Boundary terms in a cluster bound for the Kondo lattice model on the stacked honeycomb lattice at n = 1

Spin-½ electrons move on an infinite three-dimensional lattice with sites A and B in each cell. Each site i also has a localized spin ½, labelled i′. Each cell's bonds, with the far end's cell offset in brackets, are of two types:
  α: A–B, B–A(1,0,0), B–A(0,1,0)
  β (between layers): A–A(0,0,1), B–B(0,0,1)
Each site has five bonds.

  H = −Σ_bonds t T_ij + Σ_sites J_K S_i·S_i′,

with T_ij = Σ_σ (c†_iσ c_jσ + h.c.) and S_i the spin at i. Here t = 1 and J_K = 4. There is n = 1 electron per site, and e is the ground-state energy per site.

Take the cluster A000 A001 B001 A002, with sites numbered 1 to 4 in that order. Sites are named by position, so B100 is site B of cell (1,0,0). Which equalities between the means of equivalent operators raise its lower bound on e most, starting from equal weights?

Bounds are rounded outwards (lower ones down, upper ones up). Gaps and percentages come from the printed numbers.

Averaging a ground state over the lattice's symmetries keeps its energy and gives equivalent terms equal means. All sites are equivalent. So if a cluster operator h has the same total coefficient, for each type of term, as one cell of H, then 2e = ⟨h⟩, which is at least the lowest level λ of h over all sectors of particle number and Sᶻ. Particle–hole symmetry makes a chemical potential unnecessary. A cluster's means refer to the lowest state of h, or to a mixture if there are several. The cluster has the bonds α 23, β 12 24. Equal weights give
  h = −3 T_23 − (T_12 + T_24) + 2(S_1·S_1′ + S_2·S_2′ + S_3·S_3′ + S_4·S_4′),
and e ≥ −4.8916. The largest sector has 346 states. Some of the means that should agree are (uncertified)
  S_1·S_1′ −0.715, S_2·S_2′ −0.189, S_3·S_3′ −0.217.

Upper bounds come from trial states. Uncorrelated sites, filled at random so as to minimize just the on-site terms, have energy −3. A Fermi sea among frozen local spins (hardly any net spin) gives e ≤ −2.1952. Separate rods holding 19/30 of the bonds, in matrix-product states of bond dimension 120, give e ≤ −3.2641. A gap is the distance from a lower bound to −3.2641, relative to the energy −3 + 3.2641 = 0.2641 gained over the uncorrelated sites.

If operators F and G are equivalent in the lattice, a multiple of F − G may be added to h, and the best one forces ⟨F⟩ = ⟨G⟩. Below, operators are averaged over the permutations generated by (1 4). We write q_i = n_i − 1, X_ij = Σ_σ (c†_iσ c_jσ + h.c.)(n_i,−σ − ½) and S_ij = ½ c†_i σ c_j + h.c. (σ being the Pauli matrices). For the five types of operator whose means disagree most, among simple ones on up to three orbitals, imposing just the most violated relation gives
  S_2·S_2′ − S_1·S_1′, with mean 0.526: e ≥ −4.1210;
  q_2² − q_1², with mean 0.401: e ≥ −4.3914;
  q_1² S_2·S_2′ − q_2² S_1·S_1′, with mean 0.316: e ≥ −4.2876;
  q_1² S_3·S_3′ − q_3² S_1·S_1′, with mean 0.295: e ≥ −4.4914;
  S_1′·S_13 − S_3′·S_13, with mean 0.234: e ≥ −4.8539.
Each step below makes such trials and keeps the best, reoptimizing all coefficients. An arrow is a translation, and ~ another symmetry.
step | F | G | their sites | ⟨F⟩, ⟨G⟩ before | both after | lower bound | its rise as a share of the starting gap
1 | S_2·S_2′ | S_1·S_1′ | A001 → A000 | −0.189, −0.715 | −0.435 | −4.1210 | 47%
2 | q_3² S_2·S_2′ | q_2² S_3·S_3′ | B001 A001 ~ A001 B001 | 0.005, −0.051 | −0.016 | −4.0928 | 1.7%
3 | S_1′·S_13 | S_3′·S_13 | A000 B001 ~ B001 A000 | 0.179, −0.096 | −0.007 | −4.0836 | 0.6%
4 | S_1′·S_3 | S_1·S_3′ | A000 B001 ~ A000 B001 | −0.022, −0.063 | −0.027 | −4.0810 | 0.2%
5 | S_2′·S_3 | S_2·S_3′ | A001 B001 ~ A001 B001 | 0.146, 0.140 | 0.142 | −4.0785 | 0.2%
6 | X_13 | X_31 | A000 B001 ~ B001 A000 | 0.047, 0.0004 | −0.010 | −4.0782 | 0.02%
7 | q_2² S_1·S_2′ | q_1² S_1′·S_2 | A001 A000 ~ A000 A001 | 0.004, 0.0004 | 0.003 | −4.0781 | 0.01%

At step 2 the largest mismatch, 0.205 between q_2² and q_1², would have gained 0.0006, against 0.0282 for the one kept. Steps 2, 3, 4, 5, 6 and 7 bring in operators that h did not contain. Rounded to three decimals, the final certificate adds to h
  3.908(S_2·S_2′ − S_1·S_1′) + 1.364(q_3² S_2·S_2′ − q_2² S_3·S_3′) + 0.163(S_1′·S_13 − S_3′·S_13) + 0.371(S_1′·S_3 − S_1·S_3′) + 1.413(S_2′·S_3 − S_2·S_3′) + 0.027(X_13 − X_31) + 0.081(q_2² S_1·S_2′ − q_1² S_1′·S_2).
With 0, 1, 2, … electrons the lowest levels are about 0.00, −7.23, −8.138, −8.156, −8.156, −8.156, −8.138, −7.23, 0.00. The proved minimum gives e ≥ −8.1562/2 = −4.0781.

Optimizing the weights of H's terms imposes 2 relations and gives −4.0971. Whole families (on any orbitals, primed or not) add to that:
family | more relations | lower bound | share of that gap closed
+ q_k² S_i·S_j | 9 | −4.0911 | 0.7%
+ S_i·S_j | 3 | −4.0925 | 0.6%
+ q_i² | 2 | −4.0938 | 0.4%
+ S_k·S_ij | 1 | −4.0952 | 0.2%
+ X_ij | 1 | −4.0962 | 0.1%
+ the families on up to two orbitals together | 6 | −4.0850 | 1.5%
+ the families on up to three orbitals together | 16 | −4.0769 | 2.4%
The single families' largest mismatches at the optimized weights are q_1² S_2·S_2′ −0.017 against q_2² S_1·S_1′ −0.121; S_1·S_2′ 0.074 against S_1′·S_2 0.031; q_2² 0.283 against q_1² 0.072; S_1′·S_13 0.145 against S_3′·S_13 −0.019; X_13 0.135 against X_31 0.021.
The last row took 0.4 s from a warm start, and the seven chosen relations reach 99.9% of its gain over their starting point.

The gap 0.8128 of the best bound splits among the terms of H by the difference of their uncertified means:
term | coefficient per site | mean in the bound | in the best trial state | part of the gap
S_i·S_i′ | 4 | −0.4487 | −0.6850 | −0.945
T_ij on α bonds | −1.5 | 1.2615 | 0.2022 | 1.589
T_ij on β bonds | −1 | 0.3897 | 0.2209 | 0.169

Result: −4.0769 ≤ e ≤ −3.2641, a gap of 308%. The lower bound comes from adding the families on up to three orbitals together, by a separate certificate that is not shown.